Grand potential of free fermions on the trellis lattice with two types of bond at T = 1

The infinite trellis lattice has sites A and B in each cell (r₁,r₂). With a bare letter meaning cell 0, the bonds of type 1 are the translates of A–A(1,0), A–B(0,−1) and B–B(1,0); those of type 2 are the translates of A–B and A–B(−1,0). Spinless fermions hop with the one-particle matrix h, whose elements are −3 on type 1 and −1 on type 2, at zero chemical potential. With Boltzmann's constant 1, bound W = −T ln 2 − Ω, where Ω is the grand potential per site.

Bounds are rounded outwards (lower ones down, upper ones up), and the gaps between them come from the printed numbers.

Over h's eigenvalues ε, Ω = ⟨ε⟩/2 − T⟨ln 2cosh(ε/2T)⟩. So W is the mean of g(x) = ln cosh((1/2)√x) over the spectrum of x = h². As a sum of T ln(1 + x/ν²) over Matsubara frequencies ν, g has derivatives of alternating sign. The largest absolute row sum of h is 11, so x ≤ 121.

Summing the squares in a row of hᵏ gives the diagonal of h²ᵏ.
h²: 3×3² + 2×1² = 29; h⁴: 29² + 2×18² + 2×9² + 4×6² + 4×3² + 2×1² = 1833; h⁶: 201² + 2×180² + 2×81² + 2×75² + 2×28² + 12×27² + 18² + 4×9² + 3×6² + 2×3² = 140663.

For k = 0, 1, …, the moments mₖ = ⟨xᵏ⟩ begin 1, 29, 1833, 140663, 11855905, 1065182769, 100537133451, 9872700131883. The means of (121 − x)xᵏ begin 92, 1676, 81130, 5164318, 369381736, 28349981598.

A Gauss, Radau or Lobatto rule replaces the spectrum by a few weighted nodes with the same moments up to order K, fixing none, one or both ends of x's range as nodes. The others are the roots of a polynomial that is orthogonal under the weight which vanishes at those ends. The rule integrates a Hermite interpolant of g, whose remainder has one sign, so rules with a node at 0 give lower bounds and the others upper bounds.
K = 1: Lobatto gives (92/121) g(0) + (29/121) g(121), so W ≥ 1.152.
   Gauss gives g(29), so W ≤ 2.005.
K = 2: Radau gives (992/1833) g(0) + (841/1833) g(1833/29), so W ≥ 1.505.
   Radau gives (529/591) g(419/23) + (62/591) g(121) ≈ 1.3022 + 0.5043, so W ≤ 1.807.
K = 3: Lobatto gives 0.4742 g(0) + 0.4769 g(48.41) + 0.04886 g(121) ≈ 0 + 1.3290 + 0.2349, so W ≥ 1.563.
   Gauss, from the roots of 496x² − 43753x + 359669, gives 0.7162 g(9.175) + 0.2838 g(79.04) ≈ 0.622 + 1.065, so W ≤ 1.687.
K = 4: Radau, from the roots of 21157x² − 2528999x + 57229244, gives 0.3961 g(0) + 0.4224 g(30.32) + 0.1815 g(89.22) ≈ 0 + 0.872 + 0.731, so W ≥ 1.603.
   Radau, from the roots of x² − 72.856x + 445.40, gives 0.6495 g(6.736) + 0.32411 g(66.120) + 0.02640 g(121) ≈ 0.4394 + 1.0932 + 0.1269, so W ≤ 1.660.

Gaps are relative to the last row's midpoint, W ≈ 1.63, and some odd K are skipped.
K | W ≥ | W ≤ | gap/W
5 | 1.618 | 1.646 | 1.7%
6 | 1.626 | 1.640 | 0.86%
7 | 1.6297 | 1.6365 | 0.42%
8 | 1.6316 | 1.6351 | 0.21%
10 | 1.63279 | 1.63371 | 0.056%
12 | 1.63311 | 1.63337 | 0.016%
14 | 1.633203 | 1.633274 | 0.0044%
16 | 1.633228 | 1.633249 | 0.0013%
18 | 1.6332365 | 1.6332425 | 0.00037%
20 | 1.6332386 | 1.6332404 | 0.00011%
These rules and 20 exact moments took 0.2 s. The high-temperature series begins with about 3.625 − 9.547 + 48.84 − 312.4 ≈ −269.5, with growing terms. Over a range of T, K = 8 gives:
T | W ≥ | W ≤
4 | 0.791547 | 0.791548
2 | 1.241494 | 1.241539
1 | 1.6316 | 1.6351
1/2 | 1.882 | 1.909
1/4 | 2.015 | 2.075

The derivatives of ½√x tanh(√x/2T) and of √x alternate too. At K = 20, the first gives the energy −2.106625 ≤ ⟨H − μN⟩ ≤ −2.106603 per site, hence for the entropy s = (⟨H − μN⟩ − Ω)/T, 0.219760 ≤ s ≤ 0.219785. The second gives −2.221 ≤ Ω ≤ −2.200 at T = 0.